Is there a complete gap above band 1 of a rectangular lattice with plane group p2mm?

An atom in the infinite continuum has H = −∇² + V with

V = 3 cos x + 1.5 cos y + 2.5 cos 2x cos y.

The coordinates are the phases bᵢ·r of the cell's reciprocal basis, so ∇² = ∂x² + 1.5∂y², with energies in units of ħ²b₁²/2m. Reciprocal vectors G = (h, j) have integer entries, and |G|² = h² + 1.5j². Bound Δ = min E₂(k) − max E₁(k), over the whole Brillouin zone of the primitive cell.

Bounds are rounded outwards (lower ones down, upper ones up), and squared distances are rounded up. Percentages and bounds on Δ come from the printed numbers, unless marked “before rounding” or “by slope”.

Term by term, V ≥ v = −(3×1 + 1.5×1 + 2.5×1) = −7. Treated as separate oscillators (uncertified), the wells give Δ ≈ 3.5.

well at (in units of π) | per primitive cell | V | curvatures κ | quanta √(2κ) | lowest level
(1, 1) | 1 | −7.00 | 6.00, 13.0 | 3.46, 5.10 | −2.72
(0.60, 0) | 2 | −1.45 | 0.825, 9.10 | 1.28, 4.27 | 1.33
(0, 1) | 1 | −1.00 | 6.00, 7.00 | 3.46, 3.74 | 2.60

Symmetry and time reversal leave 1/4 of the zone, a quadrilateral with corners Γ = (0, 0), X = (1/2, 0), Y = (0, 1/2) and S = (1/2, 1/2), where |k|² ≤ 5/8. Plane waves up to a cutoff give upper bounds. On the rest H(k) ≥ d(G) = (|G| − |k|max)² − 7. If every d exceeds −0.6, subtracting Σ V|G⟩⟨G|V/(d + 0.6) over them (Schur) gives a lower matrix, whose levels below −0.6 are lower bounds at every k. Where a coarse search puts the edges, the two matrices give:

G² up to | waves | least d | E₁ at S | E₂ at Y
4 | 11 | (√5.5 − 0.791)² − 7 ≈ −4.6 | ≤ −2.61, no lower bound | ≤ −0.53, no lower bound
9 | 23 | (√10 − 0.791)² − 7 ≈ −1.4 | ≤ −3.10, no lower bound | ≤ −0.86, no lower bound
17.5 | 51 | (√22 − 0.791)² − 7 ≈ 8.2 | [−3.288, −3.275] | [−1.0075, −0.9991]
38.5 | 103 | (√40 − 0.791)² − 7 ≈ 23.6 | [−3.28085, −3.28081] | [−1.00315, −1.00312]

With 103 waves, the symmetry points and corners show that Δ ≤ −1 + 3.29 = 2.29:

k | levels for V = 0 | E₁ | E₂
Γ | 0, 1 (×2) | [−3.30, −3.29] | [−0.75, −0.74]
X | 1/4 (×2) | [−3.30, −3.29] | [−0.75, −0.74]
Y | 3/8 (×2) | [−3.29, −3.28] | [−1.01, −1.00]
S | 5/8 (×4) | [−3.29, −3.28] | [−1.01, −1.00]

In between, use that H(k) − |k|² is affine in k. Cut the domain into six cells and freeze the lowest state of each centre. Its energy is at least E₁ and convex in k, so the corners prove E₁ ≤ −3.20:

corners | top Ritz value there
Γ, (0, 1/4), (1/4, 1/4) | −3.24, −3.26, −3.24
Γ, X, (1/4, 1/4) | −3.22, −3.22, −3.24
(0, 1/4), Y, (1/4, 1/4) | −3.26, −3.23, −3.24
(1/4, 1/4), Y, S | −3.24, −3.20, −3.20
(1/4, 1/4), X, (1/2, 1/4) | −3.24, −3.24, −3.26
(1/4, 1/4), (1/2, 1/4), S | −3.24, −3.26, −3.22

For E₂, cut the domain afresh, and in each cell add to the lower matrix a large multiple of the projector on the centre's lowest state. That has rank one, so the least eigenvalue μ is still at most E₂. For any point c, μ − |k − c|² is concave in k, so its least value at the corners bounds the whole cell. With rounded entries this gives E₂ ≥ −1.09:

corners | μ there | c | squared distance to c | least difference
Γ, (0, 1/4), (1/4, 1/4) | −0.79, −0.91, −0.91 | (0.12, 0.25) | 0.11, 0.02, 0.02 | −0.93
Γ, X, (1/4, 1/4) | −0.76, −0.76, −0.94 | (1/4, 1/4) | 0.16, 0.16, 0 | −0.94
(0, 1/4), Y, (1/4, 1/4) | −0.91, −1.05, −0.91 | (0.01, 0.49) | 0.09, 0.01, 0.15 | −1.06
(1/4, 1/4), Y, S | −0.94, −1.02, −1.02 | (0.25, 0.5) | 0.10, 0.07, 0.07 | −1.09
(1/4, 1/4), X, (1/2, 1/4) | −0.91, −0.79, −0.91 | (0.38, 0.25) | 0.02, 0.11, 0.02 | −0.93
(1/4, 1/4), (1/2, 1/4), S | −0.91, −0.91, −1.05 | (0.49, 0.49) | 0.15, 0.09, 0.01 | −1.06

Conversely, E₁ ≥ −3.28085 at S and E₂ ≤ −1.00312 at Y, so Δ ≤ 2.27773. The slack is the distance to that, as a share of its size. Now bisect the worst cell repeatedly, each half keeping its parent's bound if that is better. Here the corner values and distances aren't rounded. For comparison, the last column uses only that √(E + 7) has slope at most 1 in k, with at least as many cells.

cells | max E₁ ≤ | min E₂ ≥ | Δ ≥ | slack | time | Δ ≥, by slope
2 + 2 | −3.08 | −1.18 | 1.90 | 17% | 14 ms | −1.54
6 + 6 | −3.20 | −1.08 | 2.12 | 6.9% | 56 ms | −0.08
24 + 24 | −3.262 | −1.009 | 2.253 | 1.1% | 0.3 s | 1.18
100 + 100 | −3.2782 | −1.0033 | 2.2749 | 0.12% | 1.1 s | 1.75
400 + 100 | −3.28070 | −1.00328 | 2.27742 | 0.014% | 2.1 s | 2.03

So 2.27742 ≤ Δ ≤ 2.27773, and the gap is complete. Before rounding, the cutoff's uncertainty in the two levels behind the upper bound makes up 19% of this interval. The cells that could still hold the edges are too spread out to locate them. The oscillator estimate is about 1.5 times the gap.

The same proof at other depths gives:

V scaled by | max E₁ | min E₂ | Δ
0.25 | [−0.09, −0.08] | [0.33, 0.34] | [0.41, 0.43]
0.5 | [−1.03, −1.01] | [0.03, 0.04] | [1.04, 1.07]
0.75 | [−2.11, −2.09] | [−0.41, −0.40] | [1.68, 1.71]
1 | [−3.28085, −3.28070] | [−1.00328, −1.00312] | [2.27742, 2.27773]